A donor in a prolate valley and a magnetic field

The masses along x, y and z are 1, 1 and 20. In effective atomic units H = ½(p_x + A_x)² + ½(p_y + A_y)² + 0.025p_z² − 1/r, with A = 0.025(−y, x, 0) for a field B = 0.05. Enclose E, the second level with L_z = m = 0 and even parity under z → −z, in the 3D continuum.

Bounds are rounded outwards (lower ones down, upper ones up). Gaps and percentages come from the printed numbers.

Without the attraction the spectrum starts at E₀ = 0.025, the lowest Landau level.

Lowering every inverse mass to 0.05 and dropping the harmonic term leaves a Coulomb level with n = 2, so E ≥ −1/(2·0.05·2²) ≥ −2.5000.

To prove E ≥ ε, show that H − ε has at most one negative eigenvalue. For a share t of the kinetic energy, write H − ε = [t(p² + λ²)/2 − 1/r] + W. The bracket is diagonal in the Sturmians, which are Coulomb functions with the common exponent λ and ⟨1/r⟩ = 1. Its entries are tλn − 1, with n = radial nodes + ℓ + 1, so only the first few are negative. W is a sum of squares ‖Xψ‖². Projecting each Xψ on a few Sturmians can only lower it, and leaves a finite matrix (Bazley–Fox).

Take t = 0.05, λ = 6.9 and ε = −1.1666, so that W = 0.475|p_x − ip_y − 0.025i(x − iy)|² + 0.000015625(x² + y²) + 0.0001 in this sector, where |X|² means X†X. Drop the last term, which is positive. Let c₁ to c₈ be ψ's coefficients on (nℓ) = 1s, 2s, 3s, 3d, 4s, 4d, 5s, 5d. The bracket is nonnegative on all others, and on these it gives
  −0.655c₁² − 0.31c₂² + 0.035c₃² + 0.035c₄² + 0.38c₅² + 0.38c₆² + 0.725c₇² + 0.725c₈².
Projected on n ≤ 3, the term in |p_x − ip_y − 0.025i(x − iy)|² adds
  1.963(c₁ + 0.4735c₂ − 0.5779c₃ + 0.8179c₄ − 0.3348c₅ + 0.3343c₆ + 3.921e-4 c₇ − 3.280e-4 c₈)²
  + 2.175(c₂ + 0.004083c₃ − 0.001672c₄ − 0.7116c₅ + 0.7105c₆ + 8.320e-4 c₇ − 6.961e-4 c₈)².
The term in x² + y² adds
  9.513e-8(c₁ − 2.121c₂ + 1.732c₃ − 1.225c₄ − 0.5000c₅ + 0.5000c₆)²
  + 2.378e-7(c₂ − 2.449c₃ + 0.6928c₄ + 2.121c₅ − 1.273c₆ − 0.6325c₇ + 0.5292c₈)².
The sum has the diagonal 1.31, 2.31, 0.691, 1.35, 1.70, 1.70, 0.725, 0.725. Eliminating c₈ down to c₁ gives the pivots 0.725, 0.725, 1.70, 0.676, 1.16, 0.052, 0.011, −0.622. With only one negative pivot, E ≥ −1.1666.

Now every square is projected on n ≤ N + 1 and ℓ ≤ max ℓ + 1. The upper bound is Rayleigh–Ritz's on n ≤ N, with its own λ, and both are checked in interval arithmetic.
N | max ℓ | functions | λ | t | lower | upper | gap/binding | seconds, given λ
2 | 1 | 2 | 7 | 0.048 | −1.25 | −0.17 | 2.6 | 0.06
3 | 2 | 4 | 7 | 0.048 | −1.17 | −0.22 | 2.3 | 0.05
5 | 4 | 9 | 5 | 0.049 | −0.75 | −0.300 | 1.1 | 0.06
7 | 6 | 16 | 5 | 0.042 | −0.51 | −0.345 | 0.40 | 0.07
10 | 9 | 30 | 4 | 0.049 | −0.412 | −0.369 | 0.10 | 0.06
14 | 13 | 56 | 5 | 0.033 | −0.3899 | −0.3825 | 0.018 | 0.07
20 | 17 | 108 | 5 | 0.032 | −0.38623 | −0.38510 | 0.0028 | 0.09
28 | 21 | 198 | 6 | 0.022 | −0.38566 | −0.385465 | 4.8e-4 | 0.1
40 | 27 | 378 | 8 | 0.012 | −0.385544 | −0.385515 | 7.1e-5 | 0.3
55 | 35 | 684 | 10 | 0.0082 | −0.3855265 | −0.3855204 | 1.5e-5 | 1
λ and t are only roughly tuned in each row, so a row can do worse than an earlier bound. The binding energy obeys 0.4105204 ≤ E₀ − E ≤ 0.4105265, and relative gaps use its lower end. The earlier lower bounds fall short of the best upper one by 515% (heaviest mass) and 190% (the worked projection).

At N = 28 and ε = −0.38566, W = 0.489|p_x − ip_y − 0.025i(x − iy)|² + 0.000006875(x² + y²) + 0.014p_z² + 0.01411. Without the term in |p_x − ip_y − 0.025i(x − iy)|², the bound is −4.4; without x² + y², the bound is −0.38568; without p_z², the bound is −0.52.

Keeping only the lowest angular momenta, at N = 28 and the same λ, with t searched afresh:
max ℓ | its weight in ψ at N = 55 (uncertified) | lower | upper
0 | 0.6426 | −0.98 | −0.17
2 | 0.1904 | −0.65 | −0.26
4 | 0.0974 | −0.52 | −0.323
6 | 0.0430 | −0.434 | −0.356
8 | 0.0169 | −0.403 | −0.373

The best Ritz function's moments (uncertified) are ⟨1/r⟩ ≈ 0.775, ⟨x² + y²⟩ ≈ 3.28, ⟨z²⟩ ≈ 0.848, ⟨p_x² + p_y²⟩ ≈ 0.492 and ⟨p_z²⟩ ≈ 5.70.

Other levels, bounded the same way:
sector | level | lower | upper | level − E ≥ | ≤
m = 0, odd in z | 1 | −0.51206 | −0.51205 | −0.12654 | −0.12652
m = −1, even in z | 1 | −0.20497 | −0.20494 | 0.18055 | 0.18059
m = −1, odd in z | 1 | −0.15426 | −0.15425 | 0.23126 | 0.23128
m = 0, even in z | 1 | −1.05094 | −1.05089 | −0.66542 | −0.66536

Varying B:
B | E₀ | binding at least | at most
0.015 | 0.0075 | 0.39395 | 0.39399
0.035 | 0.0175 | 0.40354 | 0.40357
0.05 | 0.025 | 0.41052 | 0.41053
0.07 | 0.035 | 0.41953 | 0.41957